Thermal magnetization of the spin-½ Ising ferromagnet in a tilted field on the chain with second neighbours at T = 3

The infinite chain with second neighbours has a site at each integer. Sites that differ by 1 share a bond of type 1, and those that differ by 2 share a bond of type 2. Each site has Pauli matrices X, Y, Z, and H is the sum of −ZᵢZⱼ over bonds of type 1, −(1/2) ZᵢZⱼ over bonds of type 2 and −Xᵢ − Zᵢ over sites. Bound ⟨Z₁⟩, where spin 1 is on the site at 0, in any equilibrium state at temperature T = 3 that has all of H's symmetries.

Bounds are rounded outwards (lower ones down, upper ones up), unless marked "about". Gaps come from the printed numbers.

In equilibrium no local operator a can lower the free energy, which gives the energy–entropy balance ⟨a†[H,a]⟩/T ≥ ⟨a†a⟩ ln(⟨a†a⟩/⟨aa†⟩). The right side is convex, and so at least its tangent (1 + t)⟨a†a⟩ − c⟨aa†⟩ whenever c ≥ eᵗ.

Let spins 2, 3, 4, 5 and 6 be those at positions 1, −1, 2, −2 and 3. Then [H, X₁] = −2iY₁Z₂ − 2iY₁Z₃ − iY₁Z₄ − iY₁Z₅ − 2iY₁ and [H, Z₁] = 2iY₁, and so on. Symmetry, with complex conjugation, reduces the averages needed below to m₁ = ⟨Z₁⟩, m₂ = ⟨Z₁Z₂⟩, m₃ = ⟨X₁⟩, m₄ = ⟨Z₁Z₂Z₃⟩, m₅ = ⟨Z₁Z₂Z₅⟩, m₆ = ⟨Z₂Z₅⟩, m₇ = ⟨X₁Z₂⟩, m₈ = ⟨Z₂Z₃⟩ and m₉ = ⟨X₂Z₃⟩. Each inequality is scaled to whole numbers.

For a lower bound:
a = X₂ + iY₂ + Z₁X₂ + iZ₁Y₂ has ⟨a†a⟩ = 4 − 4m₂, ⟨aa†⟩ = 4 + 8m₁ + 4m₂ and ⟨a†[H,a]⟩ = −16 − 16m₁ + 20m₂ + 8m₃ + 12m₄ + 4m₅ − 4m₆, and with t = −1/4, c = 11/14 gives −109 + 20m₁ + 269m₂ + 56m₃ + 84m₄ + 28m₅ − 28m₆ ≥ 0.
a = X₂ + iY₂ + Z₂ has ⟨a†a⟩ = 3 − 2m₁ + 2m₃, ⟨aa†⟩ = 3 + 2m₁ − 2m₃ and ⟨a†[H,a]⟩ = −10m₁ + 8m₂ + 2m₃ − 4m₇ + 4m₈ − 2m₉, and with t = 1, c = 11/4 gives 27 + 74m₁ + 32m₂ − 106m₃ − 16m₇ + 16m₈ − 8m₉ ≥ 0.
a = X₂ + iY₂ + Z₂ − iZ₁Y₂ has ⟨a†a⟩ = 4 − 4m₁ + 2m₂ + 2m₃ − 2m₇, ⟨aa†⟩ = 4 − 2m₂ − 2m₃ + 2m₇ and ⟨a†[H,a]⟩ = 4 − 12m₁ + 10m₂ + 6m₃ − 6m₄ − 2m₅ + 2m₆ − 8m₇ + 10m₈ − 2m₉, and with t = 3/2, c = 9/2 gives 14 + 9m₁ − 16m₂ − 18m₃ − 3m₄ − m₅ + m₆ + 17m₇ + 5m₈ − m₉ ≥ 0.
a = X₂ + iY₂ − Z₁X₂ − iZ₁Y₂ has ⟨a†a⟩ = 4 − 8m₁ + 4m₂, ⟨aa†⟩ = 4 − 4m₂ and ⟨a†[H,a]⟩ = −16m₁ + 12m₂ + 8m₃ − 12m₄ − 4m₅ + 4m₆ − 8m₇ + 16m₈, and with t = 3/2, c = 9/2 gives 6 + 11m₁ − 18m₂ + 2m₃ − 3m₄ − m₅ + m₆ − 2m₇ + 4m₈ ≥ 0.
The positive operator (1 + Z₁)(1 − Z₂Z₃) gives 1 + m₁ − m₄ − m₈ ≥ 0.
Added with weights 9, 4, 18, 125, 324, these make 453 + 2337m₁ + 11m₂ + 6m₃ + 3m₄ + 109m₅ − 109m₆ − 8m₇ + 330m₈ − 50m₉ ≥ 0. As no m exceeds 1 in size, m₁ ≥ −1079/2337, about −0.462.

For an upper bound:
a = X₂ − iY₂ has ⟨a†a⟩ = 2 + 2m₁, ⟨aa†⟩ = 2 − 2m₁ and ⟨a†[H,a]⟩ = 4 + 16m₁ + 8m₂ + 2m₃ + 4m₈, and with t = 2, c = 15/2 gives 31 − 47m₁ + 8m₂ + 2m₃ + 4m₈ ≥ 0.
As no m exceeds 1 in size, m₁ ≤ 45/47, about 0.957.

Imposing this for every a on k connected sites, at 12 equally spaced t up to ±1.375, with stationarity and positive density matrices on k + 1 sites, is a semidefinite program. Gaps are relative to a 14-site cluster's uncertified 0.70.
k | shapes of k sites | unknown averages | m₁ ≥ | m₁ ≤ | gap | time
1 | 1 | 10 | −0.543 | 0.969 | 216% | 0.3 s
2 | 2 | 52 | 0.224 | 0.969 | 106% | 0.3 s
3 | 3 | 298 | 0.455 | 0.969 | 73% | 14 s
The short upper bound above beats the rows k = 2 and 3, whose grid lacks its t = 2.

At k = 3, the range is [−0.791, 0.969] without the balance inequalities, [0.085, 0.969] with only the negative t, [0.181, 0.969] with only the positive t, and [0.415, 0.969] with four t up to ±1.125. Leaving out stationarity gives [0.418, 0.971]. At other temperatures, with the t spaced to suit, it is [0.099, 0.116] at T = 12, [0.218, 0.360] at T = 6, [0.687, 0.969] at T = 3/2 and [0.911, 0.969] at T = 3/4.